Contact forces on a line: energy bounds for ABC with masses 6 : 4 : 1

Particles on a continuous line, at zero total momentum, have H = Σpᵢ²/2mᵢ − Σgᵢⱼ δ(xᵢ − xⱼ), with ħ = 1, masses m_A = 6, m_B = 4 and m_C = 1, and couplings g_AC = −1, g_BC = 2 and g_AB = 1, 2 or 5. Bound the bottom E of the spectrum of ABC, and test its stability.

Bounds given as decimals are rounded outwards (lower ones down, upper ones up), and decimal values of ε down. Percentages come from the printed numbers.

Pairs. If the kinetic energy is shared out as Σaᵢⱼpᵢⱼ², with pᵢⱼ conjugate to xᵢ − xⱼ, each attractive pair contributes at least −g²/4a. With μ the reduced mass, the naive a = 1/(4μ) drops the pairs' overall motion, and Hall and Post's a = (mᵢ + mⱼ)/(2μΣm) does not. Their optimized version also mixes spectators' momenta into each pᵢⱼ (particles are numbered alphabetically). Percentages are gaps to the best upper bound, relative to its size.
For g_AB = 1, the attractive pairs AB and BC get a = (5/48, 5/16) and E ≥ −12/5 − 16/5 = −28/5 (175%), or a = (25/132, 25/88) and E ≥ −33/25 − 88/25 = −121/25 (137%). With p₁₂ = (p₁ − p₂)/2 − (3/13)p₃ and p₂₃ = (p₂ − p₃)/2 + (23/60)p₁, the shares can be a = (0.2000, 0.6103), rounded down, and E ≥ −2.889 (42%).
For g_AB = 2, the attractive pairs AB and BC get a = (5/48, 5/16) and E ≥ −48/5 − 16/5 = −64/5 (135%), or a = (25/132, 25/88) and E ≥ −132/25 − 88/25 = −44/5 (62%). With p₁₂ = (p₁ − p₂)/2 − (1/19)p₃ and p₂₃ = (p₂ − p₃)/2 + (135/304)p₁, the shares can be a = (0.2065, 0.5834), rounded down, and E ≥ −6.557 (20%).
For g_AB = 5, the attractive pairs AB and BC get a = (5/48, 5/16) and E ≥ −60 − 16/5 = −316/5 (107%), or a = (25/132, 25/88) and E ≥ −33 − 88/25 = −913/25 (20%). With p₁₂ = (p₁ − p₂)/2 + (1/15)p₃ and p₂₃ = (p₂ − p₃)/2 + (655/1344)p₁, the shares can be a = (0.20824, 0.55524), rounded down, and E ≥ −31.82 (4.2%).

Orderings. Cut space into the orderings of the particles, and split each contact's g into shares y and y′ for the two orderings that meet there. In one ordering, give the particles numbers u that step up by y from left to right. Completing the squares |∂ᵢΨ + 2mᵢuᵢΨ|², with Σmu shifted to 0, absorbs those shares and leaves the energy ε = −2[Σmu² − (Σmu)²/Σm], so E ≥ min ε. One choice is y = g/2. Another is Barta's, 2mᵢuᵢ = −∂ᵢ ln ψ for ψ = exp(−Σκᵢⱼ|xᵢ − xⱼ|) with κ = μg, and then ε is ψ's local energy. Mirror images are counted together.
For g_AB = 1, κ = 12/5 (AB), −6/7 (AC) and 8/5 (BC).
ordering | ε for y = g/2 | 2mu from ψ | its ε
ABC | −47/11 | −54/35, 4/5, 26/35 | −0.555
ACB | −23/11 | −54/35, −86/35, 4 | −5.218
BAC | −15/11 | −4, 114/35, 26/35 | −79/25
Halving is limited by ABC, where u = (0, 1/2, 3/2) and E ≥ −2[13/4 − (7/2)²/11] = −47/11 (110%). Barta's choice is limited by ACB, and gives E ≥ −5.218 (156%).
For g_AB = 2, κ = 24/5 (AB), −6/7 (AC) and 8/5 (BC).
ordering | ε for y = g/2 | 2mu from ψ | its ε
ABC | −104/11 | −138/35, 16/5, 26/35 | −2.852
ACB | −23/11 | −138/35, −86/35, 32/5 | −9.435
BAC | −53/11 | −32/5, 198/35, 26/35 | −8.063
Halving is limited by ABC, where u = (0, 1, 2) and E ≥ −2[8 − 6²/11] = −104/11 (74%). Barta's choice is limited by ACB, and gives E ≥ −9.435 (73%).
For g_AB = 5, κ = 12 (AB), −6/7 (AC) and 8/5 (BC).
ordering | ε for y = g/2 | 2mu from ψ | its ε
ABC | −455/11 | −78/7, 52/5, 26/35 | −169/7
ACB | −23/11 | −78/7, −86/35, 68/5 | −1277/35
BAC | −335/11 | −68/5, 90/7, 26/35 | −1301/35
Halving is limited by ABC, where u = (0, 5/2, 7/2) and E ≥ −2[149/4 − (27/2)²/11] = −455/11 (35%). Barta's choice is limited by BAC, and gives E ≥ −1301/35 (22%).

Best shares. Maximizing min ε, with y + y′ ≥ g at each contact, is a convex problem, whose solution is rounded here. The last column compares its multipliers with the orderings' probabilities in the best one-term trial state, each rounded so that they add up to 1. For g_AB = 1:
ordering | y | ε | probability
ABC | 0.32, 0.81 | −2.317 | 0.383 / 0.545
ACB | −0.9, 1.19 | −2.281 | 0.324 / 0.182
BAC | 0.68, −0.1 | −2.274 | 0.293 / 0.273
So E ≥ −2.317, and with six decimals in y, E ≥ −2.293 (12%, 0.05 s).
For g_AB = 2:
ordering | y | ε | probability
ABC | 0.95, 0.28 | −5.646 | 0.422 / 0.513
ACB | −0.98, 1.72 | −5.589 | 0.145 / 0.087
BAC | 1.05, −0.02 | −5.583 | 0.433 / 0.400
So E ≥ −5.646, and with six decimals in y, E ≥ −5.611 (3.1%, 0.01 s).
For g_AB = 5:
ordering | y | ε | probability
ABC | 2.494, −0.856 | −30.61 | 0.473 / 0.501
ACB | −0.492, 2.856 | −30.59 | 0.044 / 0.036
BAC | 2.506, −0.508 | −30.59 | 0.483 / 0.463
So E ≥ −30.61, and with six decimals in y, E ≥ −30.595 (0.22%, 0.02 s).

Upper bounds. The state exp(−Σ c × gap between neighbours) is continuous if each rate c depends only on the two groups that the gap separates, and an ordering then has weight Π1/c, as does its mirror image.
For g_AB = 1, ψ has c = 54/35 (A|BC), 4 (B|AC) and 26/35 (C|AB), and the weighted mean of its unrounded ε gives E ≤ −1.744. Rates (1.8, 3.6, 1.2) give −1.955, and a sum of six such terms gives −2.039 (0.6 s).
For g_AB = 2, ψ has c = 138/35 (A|BC), 32/5 (B|AC) and 26/35 (C|AB), and the weighted mean of its unrounded ε gives E ≤ −5.146. Rates (4.6, 5.9, 1) give −5.353, and a sum of six such terms gives −5.443 (0.7 s).
For g_AB = 5, ψ has c = 78/7 (A|BC), 68/5 (B|AC) and 26/35 (C|AB), and the weighted mean of its ε gives E ≤ −30.19. Rates (12, 13, 0.93) give −30.452, and a sum of six such terms gives −30.529 (1.0 s).

Result. The same method bounds the fragments, whose energies are the break-up thresholds. For g_AB = 1, −2.293 ≤ E ≤ −2.039. The thresholds obey E(BC) ≥ −8/5, E(AB) ≥ −6/5 and E(AC) ≥ 0, so ABC is stable by at least 0.43. For g_AB = 2, −5.611 ≤ E ≤ −5.443. The thresholds obey E(AB) ≥ −24/5, E(BC) ≥ −8/5 and E(AC) ≥ 0, so ABC is stable by at least 0.64. For g_AB = 5, −30.595 ≤ E ≤ −30.529. The thresholds obey E(AB) ≥ −30, E(BC) ≥ −8/5 and E(AC) ≥ 0, so ABC is stable by at least 0.52.